Frenkel–Kontorova chain in the potential 0.2(1 − cos 2x) + 0.2(1 − cos 3x)

An infinite classical chain has atoms at real positions xᵢ, measured as phases of the substrate (radians in H), and H = Σ [W(xᵢ₊₁ − xᵢ) + V(xᵢ)], with W(d) = (d − a)²/2 and V(x) = 0.2(1 − cos 2x) + 0.2(1 − cos 3x). Bound the least energy per site, E₀, over all configurations and mean spacings, for a = 45°, 75°, 95°, 125°, 150° and 155°.

Bounds are rounded outwards (lower ones down, upper ones up). Gaps come from the printed bounds.

Give the link from x to y the energy W(y − x) + (V(x) + V(y))/2 + u(y) − u(x). For any bounded u the last two terms telescope, so the cheapest link bounds E₀ from below. The symmetry (x, y) → (−y, −x) allows an odd u, so take u = Σ bₘ sin mx, with m = 1 to n. A linear program chooses the bₘ, and interval arithmetic on a refined grid, with a bound on the curvature between its points, proves each minimum. By periodicity only |y − x − a| ≤ π matters.

For a = 45°, the trial state, from a search of periodic ones, has every x = 0°. It gives E₀ ≤ 0.30843, while states with mean steps of 51.4° and 60° lie 13% and 23% higher (such comparisons use unrounded energies, and omit rivals with periods over 7 sites, which can lie closer or slightly lower). With u = 0 a cheapest link runs from about −14° to 14°, and changes sin x by 0.48, which a chain cannot do on average. Percentages are relative to the upper bound.

n | bₘ | lower bound | gap
0 | – | 0.118 | 62%
1 | 0.15 | 0.184 | 40%
2 | 0.10, 0.14 | 0.2553 | 17%
3 | 0.183, 0.133, 0.041 | 0.2935 | 4.8%
5 | not listed | 0.30835 | 0.026%

For a = 75°, the trial state takes x = 22.3°, 114.6°, 180°, 245.4°, 337.7° and repeats 360° further on, a mean step of 72°. It gives E₀ ≤ 0.33911, while states with mean steps of 90° and 60° lie 5.1% and 12% higher. With u = 0 a cheapest link runs from about 141° to 219°, and changes sin x by −1.3. A step is skipped if the linear program's unrounded optimum gains under 0.1% on the step before.

n | bₘ | lower bound | gap
0 | – | 0.2688 | 21%
1 | −0.012 | 0.2832 | 16%
2 | – | gains under 0.1% | –
3 | 0.0564, 0.0331, −0.0415 | 0.33131 | 2.3%
5 | not listed | 0.33304 | 1.8%
8 | not listed | 0.33900 | 0.032%

For a = 95°, the trial state takes x = 0°, 124.5°, 235.5° and repeats 360° further on, a mean step of 120°. It gives E₀ ≤ 0.28617, while states with mean steps of 102.9° and 90° lie 6.9% and 14% higher. With u = 0 a cheapest link runs from about 10° to 117°, and changes sin x by 0.72.

n | bₘ | lower bound | gap
0 | – | 0.2013 | 30%
1 | 0.026 | 0.2198 | 23%
2 | 0.0036, −0.0160 | 0.2214 | 23%
3 | 0.0466, −0.0077, −0.1183 | 0.27969 | 2.3%
5 | not listed | 0.28540 | 0.27%
8 | not listed | 0.28609 | 0.028%

For a = 125°, the trial state takes x = 0°, 124.5°, 235.5° and repeats 360° further on, a mean step of 120°. It gives E₀ ≤ 0.19478, while states with mean steps of 144° and 102.9° lie 73% and 91% higher. With u = 0 a cheapest link runs from about 2° to 130°, and changes sin x by 0.73.

n | bₘ | lower bound | gap
0 | – | 0.1329 | 32%
1 | 0.07 | 0.1805 | 7.3%
2 | 0.007, −0.054 | 0.19135 | 1.8%
3 | 0.00580, −0.04685, 0.03261 | 0.19476 | 0.010%

For a = 150°, the trial state takes x = −13.2°, 121.5°, 238.5°, 373.2°, 540° and repeats 720° further on, a mean step of 144°. It gives E₀ ≤ 0.28790, while states with mean steps of 154.3° and 120° lie 1.6% and 14% higher. With u = 0 a cheapest link runs from about −142° to 4°, and changes sin x by 0.69.

n | bₘ | lower bound | gap
0 | – | 0.140 | 51%
1 | 0.1 | 0.1978 | 31%
2 | 0.01, −0.10 | 0.2241 | 22%
3 | −0.0275, −0.1178, 0.0660 | 0.28039 | 2.6%
5 | not listed | 0.28771 | 0.066%

For a = 155°, the trial state takes x = 4°, 180°, 356°, 521.7°, 701.8°, 840.4°, 959.6°, 1098.2°, 1278.3° and repeats 1440° further on, a mean step of 160°. It gives E₀ ≤ 0.28904, while states with mean steps of 154.3° and 180° lie 0.30% and 2.1% higher. With u = 0 a cheapest link runs from about −145° to 4°, and changes sin x by 0.64.

n | bₘ | lower bound | gap
0 | – | 0.148 | 49%
1 | 0.11 | 0.2053 | 29%
2 | 0.012, −0.112 | 0.2351 | 19%
3 | −0.031, −0.147, 0.041 | 0.2765 | 4.3%
5 | not listed | 0.28857 | 0.16%

The lower bounds took 7 s.